Confining the equilibrium size of ¹A₁ in two electrons on charges 1/3, 1/2, 1/2, 1/2 and 1/2 (centred tetrahedron)

Two electrons move in the continuum around fixed point charges: X(2), X(3), X(4) and X(5) form a regular tetrahedron, at a distance R from X(1) at its centre. In atomic units Ĥ = h₁ + h₂ + 1/r₁₂ + C/R, with h = −∇²/2 − (1/3)/r_X(1) − (1/2)/r_X(2) − (1/2)/r_X(3) − (1/2)/r_X(4) − (1/2)/r_X(5). Here C/R is the centres' exact repulsion, so C is 4·(1/6)/1 + 6·(1/4)/1.633 ≈ 1.585. The point group is Td, with X(1) at (0, 0, 0)R and X(2) at (0.58, 0.58, 0.58)R and the others placed by symmetry. E(R) is the lowest level in ¹A₁ (totally symmetric). Where is its minimum, with the shape held fixed?

Bounds are rounded outwards (lower ones down, upper ones up), C is rounded down in the bound for small R, and each chord's constant term comes from its rounded slope. Gaps and percentages come from the printed numbers, and the gaps are rounded up.

At each size, h is replaced by certified lower bounds on its levels, and 1/r₁₂ by the smaller (Q r₁₂ Q)⁻¹ on a set Q of orbital pairs. That is Bazley's lower bound on E, and it also gives a ρ below the next level. A normalized ψ of K correlated Gaussians gives the upper bound λ, with residual r = (Ĥ − λ)ψ. For a shift c that makes Ĥ + c positive, (Ĥ − E)(Ĥ − ρ)/(Ĥ + c) ≥ 0. This weighted form of Temple's inequality puts E within the gap μ(ρ + c)/(ρ − λ) of λ, for a certified μ ≥ ⟨r|(Ĥ + c)⁻¹|r⟩, rounded up far enough to cover the rounding of λ. An uncertified scan with a small basis locates the well and guides the choice of sizes. At R = 1.58, where ρ = −0.232 and c = 1.847:

K | λ | weighted gap
8 | −0.58486 | 0.00219·1.615/0.35286 ≤ 0.01003
16 | −0.58559 | 0.000286·1.615/0.35359 ≤ 0.00131
32 | −0.585695 | 2.43×10⁻⁵·1.615/0.353695 ≤ 0.000111
64 | −0.58570334 | 1.94×10⁻⁶·1.615/0.35370334 ≤ 0.00000886

The well's lowest upper bound is U = −0.58570334, at R = 1.58. Other sizes, each with its own c, can do with fewer Gaussians where they lie well above that:

R | Bazley | ρ | K | λ | weighted gap | best lower bound L | seconds
0.8 | −0.3785 | 0.235 | 8 | −0.3534 | 0.00229·2.954/0.5884 ≤ 0.0115 | −0.3649 | 10
1.35 | −0.5921 | −0.173 | 32 | −0.5771846 | 2.14×10⁻⁵·1.823/0.4041846 ≤ 0.0000966 | −0.5772812 | 26
1.525 | −0.5977 | −0.221 | 64 | −0.58536386 | 2.01×10⁻⁶·1.65/0.36436386 ≤ 0.00000911 | −0.58537297 | 75
1.563 | −0.5976 | −0.228 | 64 | −0.58568803 | 1.73×10⁻⁶·1.628/0.35768803 ≤ 0.00000788 | −0.58569591 | 72
1.58 | −0.5973 | −0.232 | 64 | −0.58570334 | 1.94×10⁻⁶·1.615/0.35370334 ≤ 0.00000886 | −0.58571220 | 75
1.587 | −0.5972 | −0.234 | 64 | −0.58568787 | 2.10×10⁻⁶·1.598/0.35168787 ≤ 0.00000955 | −0.58569742 | 78
1.625 | −0.5961 | −0.241 | 64 | −0.58539613 | 2.03×10⁻⁶·1.574/0.34439613 ≤ 0.00000928 | −0.58540541 | 63
1.85 | −0.5871 | −0.318 | 32 | −0.578172 | 2.65×10⁻⁵·1.376/0.260172 ≤ 0.000141 | −0.578313 | 23
3.4 | −0.4746 | −0.328 | 8 | −0.47135 | 0.00181·0.766/0.14335 ≤ 0.00968 | −0.4746 | 9.9
7 | −0.3301 | −0.281 | 8 | −0.3283 | 0.00205·0.773/0.0473 ≤ 0.0336 | −0.3301 | 7.3
15 | −0.2715 | −0.231 | 8 | −0.27083 | 0.000207·1.094/0.03983 ≤ 0.00569 | −0.2715 | 16

Scaling lengths by R turns R²Ĥ into a kinetic energy plus R times a fixed potential, so R²E is concave and lies above its chords. Between sizes a and b, R²(E − U) is therefore at least its own chord less |U|(R − a)(b − R). Give each size with L > U the reach w = R√((L − U)/|U|), rounded down. By Cauchy–Schwarz, E stays above U between two sizes whose reaches add up to more than the step between them:

R | L − U | w | w + next w, against the step
0.8 | 0.22080334 | 0.491 | 0.652 > 0.55
1.35 | 0.00842214 | 0.161 | 0.1972 > 0.175
1.525 | 0.00033037 | 0.0362 | 0.04176 > 0.038
1.563 | 0.00000743 | 0.00556 | —
1.58 | −0.00000886 | no reach | —
1.587 | 0.00000592 | 0.00504 | 0.04164 > 0.038
1.625 | 0.00029793 | 0.0366 | 0.2436 > 0.225
1.85 | 0.00739034 | 0.207 | 1.687 > 1.55
3.4 | 0.11110334 | 1.48 | 6.1 > 3.6
7 | 0.25560334 | 4.62 | 15.52 > 8
15 | 0.31420334 | 10.9 | —

For small R, uniting the centres and dropping the electrons' repulsion (1s², charge 7/3) gives E ≥ −49/9 + 1.5852/R, which is at least −0.17 up to R = 0.3. Its reach there is 0.252, and 0.743 > 0.5 joins it to R = 0.8. For large R, the lowest level of h is above −0.2093 at R = 15 and never falls on stretching (Lieb and Simon), so from there on E ≥ −0.4186 > U. Over all R, then, E is lowest between R = 1.563 and 1.587 (±0.76%). The chords there, rounded down to R²E ≥ 1.45013840 − 1.84323439R and 1.46024782 − 1.84963276R, keep E above −0.5857223 and −0.5857123, so that minimum is in [−0.5857223, −0.58570334]. The minimum is between 0.33570334 and 0.3357223 below separated centres with one 1s electron on a charge 1/2 and one 1s electron on another charge 1/2 (−1/8 − 1/8 = −0.25), a depth known to ±0.0028%. Other ways of breaking up, or of changing shape, may lie lower. Bazley's bounds alone first exceed U at R = 0.8 and 3.4, going outwards.